Bottom of the lowest band, from local energies, in a hexagonal lattice with space group P3

A particle in the infinite continuum has H = −∇² + V, where

V = 0.1 C₁ − 0.1 C₂ + 0.1 C₃
C₁ = sin x − sin y − sin(x − y)
C₂ = cos(x + z) + cos(y − z) + cos(x − y − z)
C₃ = sin(2x − y) − sin(x − 2y) − sin(x + y)

The coordinates are the phases bᵢ·r of the cell's reciprocal basis, so ∇² = ∂x² + ∂x∂y + ∂y² + 1.5∂z², with energies in units of ħ²b₁²/2m. Reciprocal vectors G = (h, j, l) have integer entries, and |G|² = h² + hj + j² + 1.5l². Bound the least energy E₀, which is measured from V's mean.

Bounds and percentage ranges are rounded outwards (lower limits down, upper ones up). Percentages come from the printed numbers.

Term by term V ≥ −(0.1×3 + 0.1×3 + 0.1×3) = −0.9, and subdividing the cell proves V ≥ v = −0.56. To improve on E₀ ≥ −0.56, write H = (∇ + ∇S)†·(∇ + ∇S) + ε, with S real and periodic. Here ε = V + ∇²S − |∇S|² is the local energy of exp(−S). The first term is nonnegative and annihilates exp(−S), so min ε ≤ E₀ ≤ max ε (Barta).

Build S from C₁, C₂ and C₃. Each symmetrized wave C below has −∇²C = tC, so its coefficient in ∇Cᵢ·∇Cⱼ is that in CᵢCⱼ times (tᵢ + tⱼ − t)/2.

wave | t | size at most
C₁ | 1 | 3
C₂ | 2.5 | 3
C₃ | 3 | 3
C₄ = cos x + cos y + cos(x − y) | 1 | 3
C₅ = sin z | 1.5 | 1
C₆ = sin(x − z) − sin(y + z) − sin(x − y + z) | 2.5 | 3
C₇ = cos(2x − y) + cos(x − 2y) + cos(x + y) | 3 | 3
C₈ = cos 2x + cos 2y + cos(2x − 2y) | 4 | 3
C₉ = sin(2x − y + z) − sin(x − 2y − z) − sin(x + y − z) | 4.5 | 3
C₁₀ = sin(2x − y − z) − sin(x − 2y + z) − sin(x + y + z) | 4.5 | 3
C₁₁ = sin(2x + z) − sin(2y − z) − sin(2x − 2y − z) | 5.5 | 3
C₁₂ = cos(3x − y) + cos(2x − 3y) + cos(x + 2y) | 7 | 3
C₁₃ = cos(3x − 2y) + cos(2x + y) + cos(x − 3y) | 7 | 3
C₁₄ = cos(x − 2z) + cos(y + 2z) + cos(x − y + 2z) | 7 | 3
C₁₅ = sin(3x − y + z) − sin(2x − 3y − z) − sin(x + 2y − z) | 8.5 | 3
C₁₆ = sin(3x − 2y − z) − sin(2x + y + z) − sin(x − 3y + z) | 8.5 | 3
C₁₇ = cos 3x + cos 3y + cos(3x − 3y) | 9 | 3
C₁₈ = cos(2x + 2z) + cos(2y − 2z) + cos(2x − 2y − 2z) | 10 | 3
C₁₉ = cos(4x − 2y) + cos(2x − 4y) + cos(2x + 2y) | 12 | 3

C₁² = 3/2 − C₄ + C₇ − (1/2) C₈, so |∇C₁|² = 3/2 − (1/2) C₄ − (1/2) C₇ + (1/2) C₈
C₁C₂ = −(3/2) C₅ − C₆ − (1/2) C₉ + (1/2) C₁₀ + (1/2) C₁₁, so ∇C₁·∇C₂ = −(3/2) C₅ − (1/2) C₆ + (1/4) C₉ − (1/4) C₁₀ − (1/2) C₁₁
C₁C₃ = −(1/2) C₁₂ + (1/2) C₁₃, so ∇C₁·∇C₃ = (3/4) C₁₂ − (3/4) C₁₃
C₂² = 3/2 + C₇ + C₁₄ + (1/2) C₁₈, so |∇C₂|² = 15/4 + C₇ − C₁₄ − (5/4) C₁₈
C₂C₃ = (1/2) C₁₅ + (1/2) C₁₆, so ∇C₂·∇C₃ = −(3/4) C₁₅ − (3/4) C₁₆
C₃² = 3/2 − C₇ + C₁₇ − (1/2) C₁₉, so |∇C₃|² = 9/2 − (3/2) C₇ − (3/2) C₁₇ + (3/2) C₁₉

For S = s₁C₁ + s₂C₂ + s₃C₃, ε has mean −1.5 s₁² − 3.75 s₂² − 4.5 s₃², and its terms include C₁ times 0.1 − s₁, C₂ times −0.1 − 2.5 s₂ and C₃ times 0.1 − 3 s₃.

The coefficients 0.1, −0.04 and 1/30 would make ∇²S cancel V. Tuned for a term-by-term estimate, S = 0.1 C₁ − 0.04 C₂ + 0.033 C₃ gives
ε = −0.0259005 + 0.001 C₃ + 0.005 C₄ − 0.012 C₅ − 0.004 C₆ + 0.0050335 C₇ − 0.005 C₈ + 0.002 C₉ − 0.002 C₁₀ − 0.004 C₁₁ − 0.00495 C₁₂ + 0.00495 C₁₃ + 0.0016 C₁₄ − 0.00198 C₁₅ − 0.00198 C₁₆ + 0.0016335 C₁₇ + 0.002 C₁₈ − 0.0016335 C₁₉.
The waves add up to at most 0.15829 in size, so E₀ ≥ −0.1842.

Tuned for the true minimum, S = 0.08 C₁ − 0.042 C₂ + 0.031 C₃ gives
ε = −0.0205395 + 0.02 C₁ + 0.005 C₂ + 0.007 C₃ + 0.0032 C₄ − 0.01008 C₅ − 0.00336 C₆ + 0.0028775 C₇ − 0.0032 C₈ + 0.00168 C₉ − 0.00168 C₁₀ − 0.00336 C₁₁ − 0.00372 C₁₂ + 0.00372 C₁₃ + 0.001764 C₁₄ − 0.001953 C₁₅ − 0.001953 C₁₆ + 0.0014415 C₁₇ + 0.002205 C₁₈ − 0.0014415 C₁₉.
At (0, π, π/2), ε ≈ −0.0737, and subdivision proves −0.0788 ≤ ε ≤ 0.067 everywhere.

Since min ε is concave in S, it can be maximized numerically, and then proved by subdivision. The listed waves join S in order of their terms' sizes in the last ε above. The shortfall is measured from the upper end of −0.02606 ≤ E₀ ≤ −0.02605, which Ritz's method and a Schur complement give in 465 fully symmetric functions (the ground state is positive, so it has that symmetry).

waves in S | rounded coefficients of C₁, C₂, C₃ | E₀ ≥ | relative shortfall | time
C₁, C₂ and C₃ | 0.079, −0.041, 0.030 | −0.0787 | 202% | 0.1 s
+ C₁₂, C₁₃ | 0.085, −0.042, 0.032 | −0.0732 | 181% | 0.1 s
+ C₅, C₆, C₁₁ | 0.096, −0.039, 0.032 | −0.0508 | 95% | 0.4 s
+ C₄, C₇, C₈, C₁₅, C₁₈ | 0.100, −0.039, 0.033 | −0.0374 | 44% | 0.6 s
+ C₉, C₁₀, C₁₄, C₁₆, C₁₇, C₁₉ | 0.100, −0.040, 0.033 | −0.0297 | 14% | 3.5 s
+ 19 more from the previous row's ε | 0.100, −0.040, 0.033 | −0.0286 | 9.8% | 1.3 s

The dual of the first row minimizes the energy over densities subject only to the uncertainty relation ⟨−∇²⟩ ≥ (1/4) ⟨C₁⟩²/⟨3/2 − (1/2) C₄ − (1/2) C₇ + (1/2) C₈⟩ and those for other mixtures of C₁, C₂ and C₃. These means are uncertified:

mean of | relaxed density | ground state
C₁ | −0.82 | −0.30
C₂ | 0.41 | 0.12
C₃ | −0.18 | −0.10
−∇² | 0.061 | 0.026

Second-order perturbation theory gives −0.1²×(3/2)/1 − 0.1²×(3/2)/2.5 − 0.1²×(3/2)/3 ≈ −0.02600, which is provably too high, by 0.19% to 0.24% of |E₀|.